An electron in a layer with a Coulomb-like wall potential and an electric field: local-energy bounds

In effective atomic units, H = −½ d²/dz² − 0.25/z + ½z − 0.5/(3 − z) acts in the 1D continuum region 0 < z < 3, with ψ = 0 on both walls. The electric force is 0.5, towards the left wall. Bound E, the lowest level, from both sides.

Bounds are rounded outwards (lower ones down, upper ones up). Gaps come from the printed numbers.

Put z = 3x and write ψ = f(x). On 0 < x < 1,
  Hf = [−(2x − 2x²)f″ − (3 + 3x − 54x² + 54x³)f]/(36x − 36x²).
The boundary conditions are f(0) = 0 and f(1) = 0. If f > 0 inside, E lies between the extremes of the local energy e = Hf/f (Barta). For e to stay finite, f needs f″(0) = −(3/2)f′(0) and f″(1) = 3f′(1).

For f = a₀ + a₁x + a₂x² + a₃x³ + a₄x⁴ that means a₀ = 0, 3a₁ + 4a₂ = 0, a₀ + a₁ + a₂ + a₃ + a₄ = 0 and 3a₁ + 4a₂ + 3a₃ = 0, so f = 4x − 3x² − x⁴ = x(1 − x)(4 + x + x²). Then e = (−5 + 73x + 18x² + 18x³)/(48 + 12x + 12x²), which is least at x = 0 and greatest at x = 1, so −5/48 ≤ E ≤ 13/9.

Degree 6 allows:
  f = x(1 − x)(8 + 2x − 14x² + 11x³ − x⁴) = 8x − 6x² − 16x³ + 25x⁴ − 12x⁵ + x⁶,
  f′ = 8 − 12x − 48x² + 100x³ − 60x⁴ + 6x⁵,
  f″ = −12 − 96x + 300x² − 240x³ + 30x⁴,
  (36x − 36x²)·Hf = 162x² − 294x³ + 297x⁴ − 1119x⁵ + 2307x⁶ − 2001x⁷ + 702x⁸ − 54x⁹,
  e = (54 + 10x + 65x² − 253x³ + 198x⁴ − 18x⁵)/(96 + 24x − 168x² + 132x³ − 12x⁴).
Expand both polynomials in x^j(1 − x)^(5 − j):
j | numerator | denominator | ratio
0 | 54 | 96 | 0.563
1 | 280 | 504 | 0.556
2 | 645 | 888 | 0.726
3 | 542 | 732 | 0.740
4 | 197 | 324 | 0.608
5 | 56 | 72 | 0.778
The denominators are positive, so f has no other zero and e is a weighted mean of the ratios. Rows 1 and 5, rounded outwards, prove 0.555 ≤ E ≤ 0.778.

Degree 9 does better:
  f = x(1 − x)(32 + 8x − 65x² + 38x³ + 50x⁴ − 69x⁵ + 32x⁶ − 4x⁷) = 32x − 24x² − 73x³ + 103x⁴ + 12x⁵ − 119x⁶ + 101x⁷ − 36x⁸ + 4x⁹,
  f′ = 32 − 48x − 219x² + 412x³ + 60x⁴ − 714x⁵ + 707x⁶ − 288x⁷ + 36x⁸,
  f″ = −48 − 438x + 1236x² + 240x³ − 3570x⁴ + 4242x⁵ − 2016x⁶ + 288x⁷,
  (36x − 36x²)·Hf = 756x² − 1329x³ − 1122x⁴ + 4629x⁵ − 5799x⁶ + 7656x⁷ − 11877x⁸ + 12552x⁹ − 7410x¹⁰ + 2160x¹¹ − 216x¹²,
  e = (252 + 61x − 504x² + 474x³ − 481x⁴ + 1116x⁵ − 1246x⁶ + 576x⁷ − 72x⁸)/(384 + 96x − 780x² + 456x³ + 600x⁴ − 828x⁵ + 384x⁶ − 48x⁷).
Expand both polynomials in x^j(1 − x)^(8 − j):
j | numerator | denominator | ratio
0 | 252 | 384 | 0.6563
1 | 2077 | 3168 | 0.6556
2 | 6979 | 10644 | 0.6557
3 | 12843 | 19296 | 0.6656
4 | 14104 | 21420 | 0.6585
5 | 10099 | 15396 | 0.6559
6 | 4733 | 7128 | 0.6640
7 | 1297 | 1980 | 0.6551
8 | 176 | 264 | 0.6667
Rows 7 and 8, rounded outwards, prove 0.6550 ≤ E ≤ 0.6667.

The next level is Δ ≈ 1.50 higher. Polynomials fitted to flatten e about a numerical solution's energy, checked exactly, give:
degree | lower | upper | gap/Δ | seconds
6 | 0.627 | 0.692 | 0.043 | 0.008
8 | 0.6576 | 0.6604 | 0.0019 | 0.01
10 | 0.65890 | 0.65919 | 1.9e-4 | 0.02
12 | 0.6590428 | 0.6590458 | 2.0e-6 | 0.02
15 | 0.6590442674 | 0.6590442758 | 5.6e-9 | 0.02

At E ≈ 0.6590 the eigenfunction's series begins x − 0.75x² − 2.29x³ + 3.22x⁴ + 0.410x⁵, and f/32 begins x − 0.75x² − 2.28x³ + 3.22x⁴ + 0.375x⁵. The printed f of degree 9 has ⟨z⟩ ≈ 1.367, against 1.366 for the eigenfunction (both uncertified). Its bounds are 0.0078 Δ apart, while its mean energy is only 3.3e-7 Δ above E (from unrounded values).

The lowest level of H + gz is concave in g, with slope ⟨z⟩. Local-energy bounds put it above 0.672682 at g = 0.01, above 0.645364 at g = −0.01 and below 0.659045 at g = 0. The two chords give 1.3637 ≤ ⟨z⟩ ≤ 1.3681.